Metropolis dynamics of an Ising chain with second-neighbour coupling

Each site of an infinite chain has a spin + or −. A configuration's weight has a factor 1/3 for each pair of equal neighbours, 1/3 for each equal pair at distance 2 and 4 for each + spin. Each site flips at the rate min(1, new weight/old weight). Bound the generator's gap Δ in equilibrium.

All bounds are rounded outwards (lower ones down, upper ones up), and the certificate's g − Σa is rounded down. The percentage width comes from the printed bounds, as does the percentage after “at least”, which is rounded down.

Minus the generator is H = Σhᵢ, where hᵢ flips site i (the dot), and is a projector times the sum g of its two rates:
context | + → − | − → + | g
++·++ | 1 | 4/81 | 85/81
++·+− ++·−+ +−·++ −+·++ | 1 | 4/9 | 13/9
++·−− +−·+− +−·−+ −+·+− −+·−+ −−·++ | 1/4 | 1 | 5/4
+−·−− −+·−− −−·+− −−·−+ | 1/36 | 1 | 37/36
−−·−− | 1/324 | 1 | 325/324

Path coupling gives Δ ≥ κ if a one-site difference between two copies always heals faster, by κ, than it spreads. It spreads to a neighbour at the difference of that neighbour's two flip rates. The worst contexts, one for each net rate:
context | healing rate | spreading rates at offsets −2,−1,1,2 | net
++−+·+−++ | 5/4 | 32/81, 3/4, 3/4, 32/81 | −337/324
+++−·+++− | 13/9 | 3/4, 32/81, 3/4, 3/4 | −389/324
+++−·−+++ | 5/4 | 3/4, 5/9, 5/9, 3/4 | −49/36
+−++·++−− | 85/81 | 3/4, 3/4, 3/4, 2/9 | −461/324
+−++·++−+ | 85/81 | 3/4, 3/4, 3/4, 3/4 | −158/81
So it fails.

On 2 free sites (in parentheses) between fixed ones, the slowest blocks of H are
++(++,+−,−+,−−)+− (and 1 more with this spectrum): [[648,−324,−324,0], [−144,468,0,−324], [−16,0,97,−81], [0,−144,−324,468]]/324, eigenvalues 0, 0.814, 1.74, 2.64
++(++,+−,−+,−−)−+ (and 2 more with this spectrum): [[72,−36,−36,0], [−16,25,0,−9], [−16,0,25,−9], [0,−36,−36,72]]/36, eigenvalues 0, 25/36, 2, 97/36
++(++,+−,−+,−−)−− (and 3 more with this spectrum): [[45,−9,−36,0], [−36,45,0,−9], [−16,0,17,−1], [0,−36,−36,72]]/36, characteristic polynomial x(576x³ − 2864x² + 4444x − 2109), eigenvalues 0, 0.914, 1.70, 2.36
+−(++,+−,−+,−−)−− (and 1 more with this spectrum): [[90,−9,−81,0], [−324,333,0,−9], [−324,0,325,−1], [0,−324,−324,648]]/324, eigenvalues 0, 1.01, 1.27, 2.03
−−(++,+−,−+,−−)−−: [[18,−9,−9,0], [−324,325,0,−1], [−324,0,325,−1], [0,−324,−324,648]]/324, characteristic polynomial x(324x − 325)(5832x² − 17838x + 12313), eigenvalues 0, 325/324, 1.05, 2.01

On 3 free sites, the slowest blocks of H are
+−(+++,++−,+−+,+−−,−++,−+−,−−+,−−−)+− (and 1 more with this spectrum): [[108,−36,−36,0,−36,0,0,0], [−16,34,0,−9,0,−9,0,0], [−16,0,34,−9,0,0,−9,0], [0,−36,−36,73,0,0,0,−1], [−16,0,0,0,34,−9,−9,0], [0,−36,0,0,−36,73,0,−1], [0,0,−36,0,−36,0,73,−1], [0,0,0,−36,0,−36,−36,108]]/36, characteristic polynomial x(648x² − 1926x + 1079)²(648x³ − 5814x² + 17063x − 16335), eigenvalues 0, 0.749 (×2), 2.22 (×2), 2.24, 3.07, …
+−(+++,++−,+−+,+−−,−++,−+−,−−+,−−−)−+ (and 2 more with this spectrum): [[729,−324,−81,0,−324,0,0,0], [−144,234,0,−9,0,−81,0,0], [−324,0,486,−81,0,0,−81,0], [0,−324,−324,657,0,0,0,−9], [−144,0,0,0,234,−81,−9,0], [0,−324,0,0,−324,649,0,−1], [0,0,−324,0,−324,0,657,−9], [0,0,0,−324,0,−324,−324,972]]/324, eigenvalues 0, (99 − √2353)/72, 0.977, (99 + √2353)/72, 2.06, …

A short certificate, checked exactly, is M = 0.5{h₁,h₂} + 0.5{h₂,h₃} + {h₁,h₃} + ΣᵢΣ_P aᵢ(P) g(P) Pᵢ ≥ 0, where h = Σg(P) P, with one projector P for each context:
context | g | a₁, a₂, a₃ | g − Σa
++·++ | 85/81 | 0.25, 0.45, 0.23 | 0.119
++·+− | 13/9 | 0.35, 0.28, 0.7 | 0.114
++·−+ | 13/9 | 0.58, 0.06, 0.69 | 0.114
++·−− | 5/4 | 0.95, −0.05, 0.24 | 0.11
+−·++ | 13/9 | 0.69, 0.06, 0.58 | 0.114
+−·+− | 5/4 | 0.75, 0.14, 0.25 | 0.11
+−·−+ | 5/4 | 0.35, 0.48, 0.31 | 0.11
+−·−− | 37/36 | 0, 0.8, 0.11 | 0.117
−+·++ | 13/9 | 0.71, 0.28, 0.34 | 0.114
−+·+− | 5/4 | 0.54, 0.05, 0.55 | 0.11
−+·−+ | 5/4 | 0.25, 0.14, 0.75 | 0.11
−+·−− | 37/36 | 0.4, 0.1, 0.41 | 0.117
−−·++ | 5/4 | 0.21, −0.05, 0.98 | 0.11
−−·+− | 37/36 | 0.5, 0.1, 0.31 | 0.117
−−·−+ | 37/36 | 0.2, 0.8, −0.09 | 0.117
−−·−− | 325/324 | 0.8, −0.8, 0.89 | 0.113
The anticommutators have total weight 1 at each distance up to 2, as in H², and farther terms commute and have products ≥ 0. So the translates of M add up to at most H² − 0.11H, and Δ ≥ 0.11.

The transfer matrix on ++, +−, −+, −− is [[4,9,0,0], [0,0,12,3], [12,3,0,0], [0,0,36,1]]/9. From 729x⁴ − 405x³ − 288x² − 1440x − 1024 = 0 its top eigenvalue is 1.724, with left vector (1, 0.7657, 0.9595, 0.1583) and right (1, 1.279, 1.021, 2.532). Unrounded, these give P(+++) = 0.0767, P(++−) = 0.2209, P(+−+) = 0.1800, P(+−−) = 0.1116, P(−++) = 0.2209, P(−+−) = 0.0706, P(−−+) = 0.1116, P(−−−) = 0.0077.

Upper bounds. A test function Σₓe^(ikx)uₓ gives Δ ≤ f/S, its Dirichlet form over its variance, per site. Below, [w] is 1 where the string w occurs and 0 elsewhere. For u = spin at k = 2π/3, f sums probability × rate × |change|² over one direction of each move that contributes: ++(−→+)++ 0.103 × 4/81 × 4; ++(−→+)+− 0.0330 × 4/9 × 4; ++(−→+)−+ 0.0791 × 4/9 × 4; ++(−→+)−− 0.00545 × 1 × 4; −+(−→+)++ 0.0330 × 4/9 × 4; −+(−→+)+− 0.0106 × 1 × 4; −+(−→+)− 0.0270 × 1 × 4; −(−→+)− 0.00769 × 1 × 4; +−(−→+)++ 0.0791 × 4/9 × 4; +−(−→+)+− 0.0253 × 1 × 4; −−(−→+)+ 0.00719 × 1 × 4. S is the Fourier sum of the covariances at all distances, and both come from unrounded values. The best few distinct bounds from each length of string, with k the best multiple of π/2 or π/3 for each u:
u | mean | covariance at distance 0, 1, … | k | S | f | Δ ≤
spin | 0.178 | 0.968, −0.198, −0.362 | 2π/3 | 1.83 | 0.752 | 0.411
[++] | 0.298 | 0.209, −0.0118, −0.0688 | π/2 | 0.4026 | 0.2254 | 0.560
[+−] | 0.292 | 0.207, −0.0850, −0.0414 | 2π/3 | 0.4222 | 0.2557 | 0.606
[++−] | 0.221 | 0.172, −0.0488, −0.0488 | π/2 | 0.292 | 0.210 | 0.720
[+−+] | 0.180 | 0.148, −0.0324, −0.00547 | 2π/3 | 0.2795 | 0.1736 | 0.622
[−++−] | 0.164 | 0.137, −0.0269, −0.0269, 0.0300 | 2π/3 | 0.25615 | 0.14934 | 0.584
Optimizing u on 3, 4, 5, 7, 9 sites (4, 8, 16, 64, 256 parameters, 0.6 s) gives Δ ≤ 0.300, 0.299, 0.2947, 0.2943, 0.2942 at k = 7π/12.

Lower bounds. Let εₘ be the least nonzero level of m consecutive terms with the worst fixed boundary. Terms more than 2 apart commute, so their products are ≥ 0, and ‖h‖ ≤ 13/9. Squaring the block and adding its translates, as Knabe did, then gives Δ ≥ (mεₘ − 2² × 13/9)/(m − 2), which no length below makes positive. More flexibly, a semidefinite program makes Σᵢⱼhᵢhⱼ/(m − |i − j|) − γΣhᵢ/m + Y⊗1 − 1⊗Y ≥ 0 on the block, where Y acts on the excited states of m − 1 terms, within each class of strings that they connect. Over all translates Y cancels and only distant products are missing, so H² ≥ γH and Δ ≥ γ.
m | largest matrix | εₘ ≥ | that boundary | unknowns in Y | γ | seconds
3 | 8 | 0.7012 | +−…−+ | 96 | 0.136 | 0.08
4 | 16 | 0.5353 | +−…−+ | 448 | 0.239 | 0.2
5 | 32 | 0.4996 | −+…+− | 1920 | 0.273 | 3
6 | 64 | 0.4330 | ++…−+ | 7936 | 0.2852 | 72
7 | 128 | 0.4021 | ++…++ | – | not run | 0.1
8 | 256 | 0.3748 | +−…−+ | – | not run | 0.6

What mattered at m = 5. Each version of that inequality is limited by a worst block state (uncertified), whose products at distance 0, 1, … add up to about the best γ, in units of its energy. With Y = 0 it has 22, 1, 54, 1, 22% of its energy on successive terms, whereas Y forces equal shares.
version | % of its energy in the leading contexts | products by distance | γ
Y = 0 | ++·−+: 16, +−·++: 16, +−·+−: 16, −+·−+: 16, the rest: 36 | 1.3386, −0.0964, −1.1974, 0.0073, 0.0068 | 0.0589
no products beyond distance 2 | ++·−+: 15, +−·++: 15, +−·+−: 11, −+·−+: 11, the rest: 48 | 1.338, −0.275, −0.839 | 0.224
full | ++·−+: 15.1, +−·++: 15.1, +−·+−: 12.3, −+·−+: 12.3, the rest: 45.2 | 1.341, −0.279, −0.805, 0.009, 0.008 | 0.273

So 0.2852 ≤ Δ ≤ 0.2942, a width of 3.1% of the upper bound. The level ε₈ exceeds Δ by at least 27%.